An electron in a plane with charges 2 and −1 at a separation of 0.8: a lower bound from the local energy, built term by term

An electron moves in the xz plane around two fixed point charges on the z axis: A, of charge 2, at z = −0.4, and B, of charge −1, at z = 0.4. Its distances are a from A and b from B. E is the ground-state energy. In atomic units, without the constant Coulomb energy between A and B,
  H = −∇²/2 + V, with V = 1/b − 2/a.
A large variational calculation gives E ≈ −6.71227 (computed), and the continuum starts at 0. The task is to prove a lower bound without a basis set.

The configurations are |a − b| ≤ 0.8 ≤ a + b. Let c = (a² + b² − 0.64)/(2ab), the cosine of the angle between the directions to A and B. The lowest state is unique and has no nodes, so it is a function of a and b. With Δ = ∇²,
  |∇a|² = 1, |∇b|² = 1, ∇a·∇b = c, Δa = 1/a, Δb = 1/b.

The local energy of φ = exp(−S) is
  W = Hφ/φ = V + ΔS/2 − |∇S|²/2.
For any state ψ of this form, integration by parts gives ⟨ψ|H − W|ψ⟩ = ∫|∇ψ − ψ∇φ/φ|²/2 ≥ 0, so E ≥ inf W (Barta's inequality). Here S must be finite inside the region. It may have cusps, but no kink across a line, which would add a delta function to W. W is concave in the coefficients of S, so optimizing them is a convex problem with one constraint for each configuration, and only a few constraints are active. Adding a multiple of f to S changes W at the rate Δf/2 − ∇S·∇f. It can raise the best bound by at most its coefficient times the sum of these rates, weighted by the active constraints' Lagrange multipliers. Limits are for ε → 0⁺. Where W diverges, the constraint is that its leading coefficient is not negative, and the rates are those of that coefficient. The rates use the printed coefficients. Multipliers and optimized values are only computed. The multipliers add up to 1, apart from those where W diverges, and negligible ones are left out. “Proved” means that W ≥ the bound, with its denominators cleared, was verified rigorously for all configurations by Bernstein subdivision. Proved bounds are rounded down, and the gaps and their percentages come from the bounds and E as printed.

Start with S = αa + βb, for which
  W = (α − 4)/(2a) + (β + 2)/(2b) − α²/2 − β²/2 − αβc.
With β = −0.17 and α = 4.02, E ≥ −7.42 is proved, which leaves a gap of 0.71 to the computed E.
At the optimum, the active constraints are:
  (1) a = 1/ε + 0.8, b = 1/ε (far away, on the axis, on the side of B): W → −α²/2 − αβ − β²/2, multiplier 0.56
  (2) a = 0.055, b = 0.745 (between A and B, on the side of A): multiplier 0.44
Constraint (2) lies on a = 0.4 + 0.5ℓ, b = 0.4 − 0.5ℓ for some ℓ, where
  W = −(α − β)²/2 + 5(α − 4)/(4 + 5ℓ) + 5(β + 2)/(4 − 5ℓ).

Each new term comes from a scan of simple ones, with constants sized from the variational wave function. Every candidate in turn is added, with all the coefficients roughly optimized, and one is picked by how much of the gap it closes, with a penalty for a long Δf. The other candidates shown are sampled afterwards, favouring those that gain, but leaving out any that beat it or nearly tie. Pairs of the candidates shown are tried too, though some may be skipped. A pair is kept only if it looks clearly better than those tried that include the term picked and have no tiny coefficient. The search also tries dropping a term that it added earlier, or changing any constant in it. These tries are reported only when they are adopted.

Round 1. About 55 candidates are tried for a term γf, including these:
  f = a/(1 + b), Δf = 1/(a(1 + b)) − a/(b(1 + b)²) − 2c/(1 + b)² + 2a/(1 + b)³.
  f = ln(1 + (a − b)²), Δf = 4(8 − 33a² + 66ab − 33b²)/(25ab(1 + a² − 2ab + b²)²).
  f = (a − b)², Δf = 8 − 2a/b − 2b/a − 4c.
  f = ab/(1 + a + b), Δf = a/(b(1 + a + b)) + b/(a(1 + a + b)) + 2c/(1 + a + b) − a(3 + 2c)/(1 + a + b)² − b(3 + 2c)/(1 + a + b)² + 4ab(1 + c)/(1 + a + b)³.
With all the coefficients optimized again:
  f | rates at (1), (2) | weighted sum | best γ | bound
  a/(1 + b) | 0, 3.1 | 1.4 | 0.48 | −6.78
  ln(1 + (a − b)²) | 0, 0.92 | 0.40 | 0.17 | −7.32
  (a − b)² | 0, 3.9 | 1.7 | 0.058 | −7.30
  ab/(1 + a + b) | −1.9, 1.5 | −0.40 | −0.53 | −7.22
Keep a/(1 + b), so that S = αa + βb + γa/(1 + b).
With γ = 0.5, β = −0.066 and α = 3.726, E ≥ −6.782 is proved, which leaves a gap of 0.070.
At the optimum, the active constraints are:
  (1) a = 0.147, b = 0.832 (on the side of A): multiplier 0.9
  (2) a = 0.055, b = 0.745 (between A and B, on the side of A): multiplier 0.1

Round 2. About 50 candidates are tried for a term δf, including these:
  f = a²/(1 + a), Δf = 4/(1 + a) − 5a/(1 + a)² + 2a²/(1 + a)³.
  f = (a − b)⁶, Δf = 6(a − b)⁵/a − 6(a − b)⁵/b + 60(1 − c)(a − b)⁴.
  f = ab/(a + b), Δf = a/(b(a + b)) + b/(a(a + b)) + 2c/(a + b) − a(3 + 2c)/(a + b)² − b(3 + 2c)/(a + b)² + 4ab(1 + c)/(a + b)³.
  f = ln(0.3 + a²), Δf = 4/(0.3 + a²) − 4a²/(0.3 + a²)².
  f = ln(1.3 − a + b), Δf = −1/(a(1.3 − a + b)) + 1/(b(1.3 − a + b)) + 2(c − 1)/(1.3 − a + b)².
With all the coefficients optimized again:
  f | rates at (1), (2) | weighted sum | best δ | bound
  a²/(1 + a) | 0.53, 1.4 | 0.62 | 0.033 | −6.767
  (a − b)⁶ | 4.7, 13 | 5.5 | 0.0044 | −6.765
  ab/(a + b) | −1.1, 3.1 | −0.68 | −0.027 | −6.768
  ln(0.3 + a²) | 2.2, 5.1 | 2.5 | 0.0076 | −6.768
  ln(1.3 − a + b) | −0.15, −0.63 | −0.20 | −0.24 | −6.734
Keep ln(1.3 − a + b), so that S = αa + βb + γa/(1 + b) + δ ln(1.3 − a + b).
With δ = −0.25, γ = 0.47, β = 0.0453 and α = 3.62, E ≥ −6.735 is proved, which leaves a gap of 0.023.
At the optimum, the active constraints are:
  (1) a = 0.2, b = 1 (on the axis, on the side of A): multiplier 0.6
  (2) a = 0.185, b = 0.615 (between A and B, on the side of A): multiplier 0.4
  (3) a = ε, b = 0.8 + ε (at A): εW → α/2 + 5γ/18 − 5δ/21 − 2, multiplier 2.8
Constraint (1) lies on a = b − 0.8, where
  W = (21β + 10δ + 42)/(42b) + 5γ/(2(1 + b)(5b − 4)) − γ(5b − 4)/(10b(1 + b)²) − γ/(1 + b)² + γ(5b − 4)/(5(1 + b)³) + 5(21α − 10δ − 84)/(42(5b − 4)) − (α + β + γ/(1 + b) − 0.2γ(5b − 4)/(1 + b)²)²/2.

Round 3. About 50 candidates are tried for a term ηf, including these:
  f = ln(1 + b), Δf = 1/(b(1 + b)) − 1/(1 + b)².
  f = ln(3 + b), Δf = 1/(b(3 + b)) − 1/(3 + b)².
  f = ln(a + b), Δf = 16/(25ab(a + b)²).
  f = (a − b)⁴, Δf = 4(a − b)³/a − 4(a − b)³/b + 24(1 − c)(a − b)².
  f = ln(1 + a + b), Δf = 1/(a(1 + a + b)) + 1/(b(1 + a + b)) − 2(1 + c)/(1 + a + b)².
  f = a²/(0.1 + a), Δf = 4/(0.1 + a) − 5a/(0.1 + a)² + 2a²/(0.1 + a)³.
The rates are left out, because not all their weighted sums are reliable.
With all the coefficients optimized again:
  f | best η | bound
  ln(1 + b) | 0.037 | −6.7317
  ln(3 + b) | 0.18 | −6.7315
  ln(a + b) | 0.0031 | −6.7331
  (a − b)⁴ | −0.0028 | −6.7285
  ln(1 + a + b) | 0.24 | −6.7247
  a²/(0.1 + a) | −0.0013 | −6.7329
Keep ln(1 + a + b), so that S = αa + βb + γa/(1 + b) + δ ln(1.3 − a + b) + η ln(1 + a + b).
With η = 0.24, δ = −0.58, γ = 0, β = 0.0683 and α = 3.5905, E ≥ −6.7249 is proved, which leaves a gap of 0.013.
At the optimum, the active constraints are:
  (1) a = 0.37, b = 0.8 (on the side of A): multiplier 0.78
  (2) a = 0.19, b = 0.99 (on the axis, on the side of A): multiplier 0.12
  (3) a = 0.185, b = 0.615 (between A and B, on the side of A): multiplier 0.1
  (4) a = ε, b = 0.8 + ε (at A): εW → α/2 + 5γ/18 − 5δ/21 + 5η/18 − 2, multiplier 4.7

Round 4. The term a/(1 + b) now adds little, as the others alone can reach −6.7247.
Drop it, so that S = αa + βb + δ ln(1.3 − a + b) + η ln(1 + a + b).
With η = 0.24, δ = −0.58, β = 0.0683 and α = 3.5905, E ≥ −6.7249 is proved, which leaves a gap of 0.013.
At the optimum, the active constraints are:
  (1) a = 0.185, b = 0.985 (on the axis, on the side of A): multiplier 0.41
  (2) a = 0.366, b = 0.795 (on the side of A): multiplier 0.31
  (3) a = 0.185, b = 0.615 (between A and B, on the side of A): multiplier 0.28
  (4) a = ε, b = 0.8 + ε (at A): εW → α/2 − 5δ/21 + 5η/18 − 2, multiplier 3.5

Round 5. About 45 candidates are tried for a term γf, including these:
  f = ln(0.3 + b), Δf = 1/(b(0.3 + b)) − 1/(0.3 + b)².
  f = b/(0.1 + a), Δf = 1/(b(0.1 + a)) − b/(a(0.1 + a)²) − 2c/(0.1 + a)² + 2b/(0.1 + a)³.
  f = (a − b)⁶.
  f = (a − b)².
  f = b²/(1 + b), Δf = 4/(1 + b) − 5b/(1 + b)² + 2b²/(1 + b)³.
With all the coefficients optimized again:
  f | rates at (1), (2), (3), (4) | weighted sum | best γ | bound
  ln(0.3 + b) | −2.93, −0.498, 4.87, 0 | 0.0079 | no gain (meaning under about 1% of what is left to gain)
  b/(0.1 + a) | 33, 16, 68, −40 | −100 | −0.0000047 | −6.7245
  (a − b)⁶ | −4.3, 1.0, 2.6, −0.98 | −4.2 | −0.0013 | −6.7213
  (a − b)² | −3.5, 3.8, 9.6, −0.8 | −0.37 | −0.027 | −6.7170
  b²/(1 + b) | −2.39, 0.112, 3.32, 0 | −0.016 | no gain
Keep (a − b)², so that S = αa + βb + δ ln(1.3 − a + b) + η ln(1 + a + b) + γ(a − b)².
With γ = −0.028, η = 0.24, δ = −0.814, β = 0.222 and α = 3.4346, E ≥ −6.7173 is proved, which leaves a gap of 0.0050.

In all, S = 3.4346a + 0.222b − 0.814 ln(1.3 − a + b) + 0.24 ln(1 + a + b) − 0.028(a − b)²
gives E ≥ −6.7173. The gap is 0.71% of the first one, and 0.075% of the binding energy. Optimized, all the terms give −6.7170, and leaving out one that was added earlier would give:
  without ln(1.3 − a + b): −6.748
  without ln(1 + a + b): −7.27